Free energy of the spin-½ transverse-field Ising antiferromagnet on the sodalite net at T = 3

The infinite sodalite net has sites A to F in each cell (x,y,z). The bonds are A–B, A–C, A–D(1,0,0), A–E(0,0,−1), B–C(0,1,0), B–D, B–F(0,0,−1), C–E, C–F(1,0,0), D–E(0,1,0), D–F, E–F and their translates, where a bare letter means cell 0. Each site has Pauli matrices X, Y, Z, and H is the sum of XᵢXⱼ over bonds and −2 Zᵢ over sites. Bound f = −T ln tr e^(−H/T) per site.

Bounds are rounded outwards (lower ones down, upper ones up). Gaps and their scale Δ come from the printed numbers, and Δ is rounded up.

Cover the lattice with copies of a tile of N sites. The product of their Gibbs states gives Nf ≤ −T ln tr e^(−H_tile/T) + ⟨cut bonds⟩ (Gibbs–Bogoliubov). For a lower bound, put bonds related by H's symmetries in one class, and divide each coupling in the tile by the share of its class that the tiles keep. H is then the mean of that tiling's symmetric images, and as f is concave in H, Nf is at least the scaled tile's free energy.

The tile 1 = A, 2 = B, 3 = C, 4 = D, 5 = E, 6 = F has the trace e^(4.26) + e^(3.59) + 2e^(3.10) + e^(2.60) + 2e^(2.49) + … ≈ 286.57, and the cut bonds average zero, so f ≤ −2.8289. Scaling 1–2, 1–3, 2–4, 3–5, 4–6, 5–6 by 2 makes the trace e^(5.15) + e^(4.98) + e^(3.77) + 2e^(3.64) + 2e^(8/3) + … ≈ 611.3, so f ≥ −3.2078.

Now order the sites by z, then y, then x, then letter. Give each a shield, a few earlier sites, and let h be its bonds to earlier sites plus its field. By strong subadditivity, f is at least the mean over sites of ⟨h⟩ − T[S(site and shield) − S(shield)]. Each term alone is at least −T ln λmax(R), where R is e^(−h/T) traced over the site.
A has the earlier neighbour E(0,0,−1), and R = 2.582. Its shield then grows by B(0,−1,0), F(0,0,−1), F(1,0,−1).
B has the earlier neighbours A, F(0,0,−1), and R has eigenvalues 2.461 (×2), 2.957 (×2). Its shield then grows by A(−1,0,0), E(0,1,−1).
C has the earlier neighbours A, B(0,−1,0), and R has eigenvalues 2.461 (×2), 2.957 (×2). Its shield then grows by D(0,−1,0), D(1,−1,0).
D has the earlier neighbours B, A(−1,0,0), and R has eigenvalues 2.461 (×2), 2.957 (×2). Its shield then grows by C(−1,0,0), C.
E has the earlier neighbours C, D(0,−1,0), and R has eigenvalues 2.461 (×2), 2.957 (×2). Its shield then grows by D, C(−1,0,0).
F has the earlier neighbours E, D, C(−1,0,0), and R has eigenvalues 2.582 (×6), 3.627 (×2). Its shield then grows by E(−1,0,0).
So −(1/2) ln(2.582 × 2.957 × 2.957 × 2.957 × 2.957 × 3.627) gives f ≥ −3.29. The Markov entropy decomposition instead minimizes that mean over density matrices that agree wherever their images under H's symmetries overlap, with shields grown to k sites. Its gap to the best tiling's f ≤ −2.8289 is given relative to Δ = 0.930, the most that the best lower bound lets f lie below −T ln 2.
k | unknown averages | f ≥ | gap/Δ | time
1 | 40 | −3.1604 | 36% | 0.3 s
2 | 50 | −3.0972 | 29% | 0.2 s
3 | 164 | −3.0312 | 22% | 0.9 s
4 | 768 | −3.0087 | 19% | 7 s

These are some uncertified averages in the density matrices that attain those bounds, with a dash where none of them holds the sites.
average | k = 1 | k = 2 | k = 4
⟨XX⟩ on A, B | −0.462 | −0.428 | −0.358
⟨Z⟩ on A | 0.456 | 0.474 | 0.499
⟨XX⟩ on A, B(0,−1,0) | 0.802 | 0.436 | 0.314
⟨XX⟩ on E(0,0,−1), B(0,−1,0) | – | −0.793 | −0.304
⟨XX⟩ on A, F(0,0,−1) | 0.804 | 0.795 | 0.296

With translations as the only lattice symmetry, k = 3 gives −3.0563. For comparison, the high-temperature series −T ln 2 − 3T⁻¹ + (11/3)T⁻³ is no bound. It is set beside the bounds on f here.
T | k = 3 ≥ | tiles ≤ | series
12 | −8.571 | −8.524 | −8.566
6 | −4.661 | −4.563 | −4.642
3 | −3.032 | −2.828 | −2.944
3/2 | −2.582 | −2.252 | −1.953
3/4 | −2.533 | −2.139 | 4.171